An electron and a repulsive charge in a three-quarter disc with a Robin wall: local-energy bounds

In effective atomic units, H = −½∇² + 1/r acts in the 2D continuum region r < 6, 0 < φ < 3π/2, with ∂ψ/∂r = −0.25ψ at r = 6 and ψ = 0 on the flat part of the boundary. The wave function is regular at r = 0. Bound E, the lowest level with the angular factor sin(2φ/3), from both sides. Levels are counted within that sector.

Bounds, including intermediate ones, are rounded outwards (lower ones down, upper ones up). Gaps and shortfalls come from the printed numbers.

Since 1/r ≥ 1/6, and the lowest level without it is at least 0.06823, E ≥ 0.2348.

The angular factor is an eigenfunction of the angular Laplacian with eigenvalue −4/9. Put r = 6x and write the radial function as r^(2/3) f(x). On 0 < x < 1,
  Hf = [−3x f″ − 7f′ + 36f]/(216x).
The boundary condition is f′(1) = −(13/6)f(1). If f > 0 inside, E lies between the extremes of the local energy e = Hf/f (Barta). For e to stay finite, f needs f′(0) = (36/7)f(0) (the cusp).

For f = a₀ + a₁x + a₂x² that means 36a₀ − 7a₁ = 0 and 13a₀ + 19a₁ + 25a₂ = 0, so f = 7 + 36x − 31x². Then e = (479 − 279x)/(378 + 1944x − 1674x²), which is least near x = 0.86 and greatest at x = 0, so 0.294 ≤ E ≤ 479/378.

Degree 5 allows:
  f = 7 + 36x + 41x² − 26x³ − 78x⁴ + 44x⁵,
  f′ = 36 + 82x − 78x² − 312x³ + 220x⁴,
  f″ = 82 − 156x − 936x² + 880x³,
  216x·Hf = 476x + 2490x² + 4056x³ − 6988x⁴ + 1584x⁵,
  e = (238 + 1245x + 2028x² − 3494x³ + 792x⁴)/(756 + 3888x + 4428x² − 2808x³ − 8424x⁴ + 4752x⁵).
Expand both polynomials in x^j(1 − x)^(5 − j):
j | numerator | denominator | ratio
0 | 238 | 756 | 0.3148
1 | 2435 | 7668 | 0.3176
2 | 9388 | 27540 | 0.3409
3 | 12440 | 41364 | 0.3007
4 | 6058 | 18576 | 0.3261
5 | 809 | 2592 | 0.3121
The denominators are positive, so f has no other zero and e is a weighted mean of the ratios. Rows 3 and 2 prove 0.3007 ≤ E ≤ 0.3409. Subdivision sharpens that to 0.3121 ≤ E ≤ 0.3232, with e least at x = 1.

Degree 8 does better:
  f = 98 + 504x + 572x² − 356x³ − 795x⁴ − 140x⁵ + 619x⁶ − 125x⁷ − 35x⁸,
  f′ = 504 + 1144x − 1068x² − 3180x³ − 700x⁴ + 3714x⁵ − 875x⁶ − 280x⁷,
  f″ = 1144 − 2136x − 9540x² − 2800x³ + 18570x⁴ − 5250x⁵ − 1960x⁶,
  216x·Hf = 6704x + 34476x² + 38064x³ − 15320x⁴ − 86748x⁵ + 44159x⁶ + 3340x⁷ − 1260x⁸,
  e = (6704 + 34476x + 38064x² − 15320x³ − 86748x⁴ + 44159x⁵ + 3340x⁶ − 1260x⁷)/(21168 + 108864x + 123552x² − 76896x³ − 171720x⁴ − 30240x⁵ + 133704x⁶ − 27000x⁷ − 7560x⁸).
Expand both polynomials in x^j(1 − x)^(8 − j):
j | numerator | denominator | ratio
0 | 6704 | 21168 | 0.31670
1 | 88108 | 278208 | 0.31670
2 | 467108 | 1478304 | 0.31598
3 | 1312484 | 4135968 | 0.31733
4 | 2083552 | 6589080 | 0.31621
5 | 1887331 | 5980608 | 0.31558
6 | 944797 | 2975832 | 0.31749
7 | 237653 | 751032 | 0.31644
8 | 23415 | 73872 | 0.31697
Rows 5 and 6, rounded outwards, prove 0.31557 ≤ E ≤ 0.31750. Subdivision sharpens that to 0.31641 ≤ E ≤ 0.31697, with e least near x = 0.53.

The next level in the sector is Δ ≈ 0.444 higher. Polynomials fitted to flatten e about a numerical solution's energy, checked exactly, give:
degree | lower | upper | gap/Δ | seconds
4 | 0.284 | 0.368 | 0.19 | 0.005
6 | 0.3151 | 0.3182 | 0.0070 | 0.01
8 | 0.316626 | 0.316700 | 1.7e-4 | 0.01
10 | 0.3166625 | 0.3166636 | 2.5e-6 | 0.02
13 | 0.31666306566 | 0.31666306637 | 1.6e-9 | 0.03

At E ≈ 0.3167 the eigenfunction's series begins 1 + 5.14x + 5.84x² − 3.63x³ − 8.28x⁴ − 0.523x⁵, and f/98 begins 1 + 5.14x + 5.84x² − 3.63x³ − 8.11x⁴ − 1.43x⁵. The printed f of degree 8 has ⟨r⟩ ≈ 4.618, against 4.617 for the eigenfunction (both uncertified). Its bounds are 0.0013 Δ apart, while its mean energy is only 9.5e-8 Δ above E (from unrounded values). The comparison bound falls short of the best upper bound by 0.18 Δ (potential's minimum).

Local-energy bounds on the same level with ∂ψ/∂r = −σψ at r = 6:
σ | lower | upper
0 | 0.25677 | 0.25678
0.2 | 0.30664 | 0.30665
2 | 0.43815 | 0.43816
∞ (ψ = 0) | 0.48916 | 0.48917